The spinless Salpeter equation for a particle of mass 1 in the cut-off Coulomb potential

In the continuum in three dimensions (ħ = c = 1), H = √(p² + 1) + V(r), with V = −0.4/(r + 3). Bound the lowest level E for ℓ = 0, 1 and 3. Gaps are relative to the binding energy below 1.

Bounds are rounded outwards (lower ones down, upper ones up); those from the best φ have an extra margin of 10⁻⁸. Gaps and other percentages come from the printed numbers.

Two local substitutes for the root give lower bounds. One is Herbst's inequality, which in the sector ℓ is |p| ≥ C/r with C = 2Γ(ℓ/2 + 1)²/Γ(ℓ/2 + ½)². It's applied after √(p² + 1) ≥ s|p| + √(1 − s²) for any s in [0, 1]. The other uses that the square root is operator monotone: for any φ(r), 1 + p² ≥ M = 1 + φ′ + (2ℓ + 2)φ/r − φ², so H ≥ V + √M if M ≥ 0. From above, the root lies below each tangent (1 + p² + μ²)/(2μ), which gives a Schrödinger operator, and Ritz's method can take it exactly in momentum space. All bounds are proved in interval arithmetic. Brackets show the gap to the best bound on the other side.

For ℓ = 0, where the binding energy is about 0.0266 (uncertified):
- With C = 2/π and s = 0.19, V + 0.19C/r ≥ −0.02702, with its minimum at r ≈ 3.7, and the mass adds about 0.98178, so E ≥ 0.9547 (70%).
- φ = 0.21r/(2 + r) gives M = 1 + 0.63/(2 + r) − 0.21r/(2 + r)² − 0.0441r²/(2 + r)² and E ≥ 0.97250 (3.5%), tightest at r ≈ 6.7.
- φ = 0.31r/(2 + r) − 0.0839r/√(4 + r²) gives M = 1 − 0.2517/√(4 + r²) + 0.93/(2 + r) − 0.00703921r²/(4 + r²) + 0.052018r²/((2 + r)√(4 + r²)) − 0.31r/(2 + r)² − 0.0961r²/(2 + r)² + 0.0839r²/(4 + r²)^(3/2) and E ≥ 0.97332 (0.45%), tightest at r ≈ 3.0 and 10.
- The best φ solves a Klein–Gordon problem: a validated node count shows 1 + p² ≥ max(0.9734364 − V, 0)², so E ≥ 0.9734364 (0.013%).
- The nonrelativistic tangent μ = 1 adds 1 to the level of p²/2 + V, at most −0.02635897, so E ≤ 0.9736411 (0.77%).
- The tangent μ = 1.013 adds about 1.00008342 to the level of p²/2.026 + V, at most −0.02652650, so E ≤ 0.9735570 (0.45%).
- The radial function e^(−0.16r) has ⟨V⟩ ≈ −0.03871539 and ⟨p²⟩ = 0.0256, so Jensen's inequality would put its kinetic term below 1.01271912. Its momentum density, ∝ p²/(p² + 0.0256)⁴, gives about 1.01250298, so E ≤ 0.9737876 (1.3%).
- Polynomials of 4, 6 and 8 terms times e^(−0.3r) give E ≤ 0.973440853, 0.973439851 and 0.973439847 (1.4 s).
So 0.9734364 ≤ E ≤ 0.973439847, a gap of 0.013%. The last Ritz step gained 0.12% of that.

For ℓ = 1, where the binding energy is about 0.0126 (uncertified):
- With C = π/2 and s = 0.16, V + 0.16C/r ≥ −0.00574, with its minimum at r ≈ 11, and the mass adds about 0.98712, so E ≥ 0.9813 (48%).
- φ = 0.15r/(2 + r) gives M = 1 + 0.75/(2 + r) − 0.15r/(2 + r)² − 0.0225r²/(2 + r)² and E ≥ 0.98713 (1.9%), tightest at r ≈ 14.
- φ = 0.1573r/(2 + r) − 0.1215r/(25 + r²) gives M = 1 + 0.7865/(2 + r) − 0.6075/(25 + r²) − 0.1573r/(2 + r)² − 0.02474329r²/(2 + r)² + 0.0382239r²/((2 + r)(25 + r²)) + 0.22823775r²/(25 + r²)² and E ≥ 0.987353 (0.13%), tightest at r ≈ 8.1 and 21.
- The best φ gives E ≥ 0.98736855 (0.0029%).
- The nonrelativistic tangent μ = 1 adds 1 to the level of p²/2 + V, at most −0.012559320, so E ≤ 0.98744068 (0.57%).
- The tangent μ = 1.0087 adds about 1.000037519 to the level of p²/2.0174 + V, at most −0.012634540, so E ≤ 0.98740298 (0.27%).
- The radial function r e^(−0.13r) has ⟨V⟩ ≈ −0.020947009 and ⟨p²⟩ = 0.0169, so Jensen's inequality would put its kinetic term below 1.008414598. Its momentum density, ∝ p⁴/(p² + 0.0169)⁶, gives about 1.008371027, so E ≤ 0.98742402 (0.44%).
- Polynomials of 4, 6 and 8 terms times r e^(−0.2r) give E ≤ 0.9873690991, 0.9873689152 and 0.9873689134 (1.6 s).
So 0.98736855 ≤ E ≤ 0.9873689134, a gap of 0.0029%. The last Ritz step gained 0.50% of that.

For ℓ = 3, where the binding energy is about 0.00433 (uncertified):
- With C = 9π/8 and s = 0.097, V + 0.097C/r ≥ −0.000735, with its minimum at r ≈ 37, and the mass adds about 0.995284, so E ≥ 0.99454 (26%).
- φ = 0.0914r/(2 + r) gives M = 1 + 0.8226/(2 + r) − 0.0914r/(2 + r)² − 0.00835396r²/(2 + r)² and E ≥ 0.995649 (0.46%), tightest at r ≈ 46.
- φ = 0.0592r/(2 + r) + 0.033777r/(5 + r) gives M = 1 + 0.5328/(2 + r) + 0.303993/(5 + r) − 0.0592r/(2 + r)² − 0.00350464r²/(2 + r)² − 0.0039991968r²/((2 + r)(5 + r)) − 0.033777r/(5 + r)² − 0.001140885729r²/(5 + r)² and E ≥ 0.99566816 (0.021%), tightest at r ≈ 41.
- The best φ gives E ≥ 0.9956690471 (0.00037%).
- The nonrelativistic tangent μ = 1 adds 1 to the level of p²/2 + V, at most −0.0043201340, so E ≤ 0.995679866 (0.25%).
- The tangent μ = 1.0038 adds about 1.0000071927 to the level of p²/2.0076 + V, at most −0.0043344690, so E ≤ 0.995672724 (0.085%).
- The radial function r³ e^(−0.087r) has ⟨V⟩ ≈ −0.0081024395 and ⟨p²⟩ = 0.007569, so Jensen's inequality would put its kinetic term below 1.0037773658. Its momentum density, ∝ p⁸/(p² + 0.007569)¹⁰, gives about 1.0037733549, so E ≤ 0.995670916 (0.043%).
- Polynomials of 4, 6 and 8 terms times r³ e^(−0.12r) give E ≤ 0.99566938750, 0.99566906361 and 0.99566906306 (1.7 s).
So 0.9956690471 ≤ E ≤ 0.99566906306, a gap of 0.00037%. The last Ritz step gained 3.4% of that.

The step from ℓ = 0 to ℓ = 1 is therefore between 0.0139287 and 0.0139326.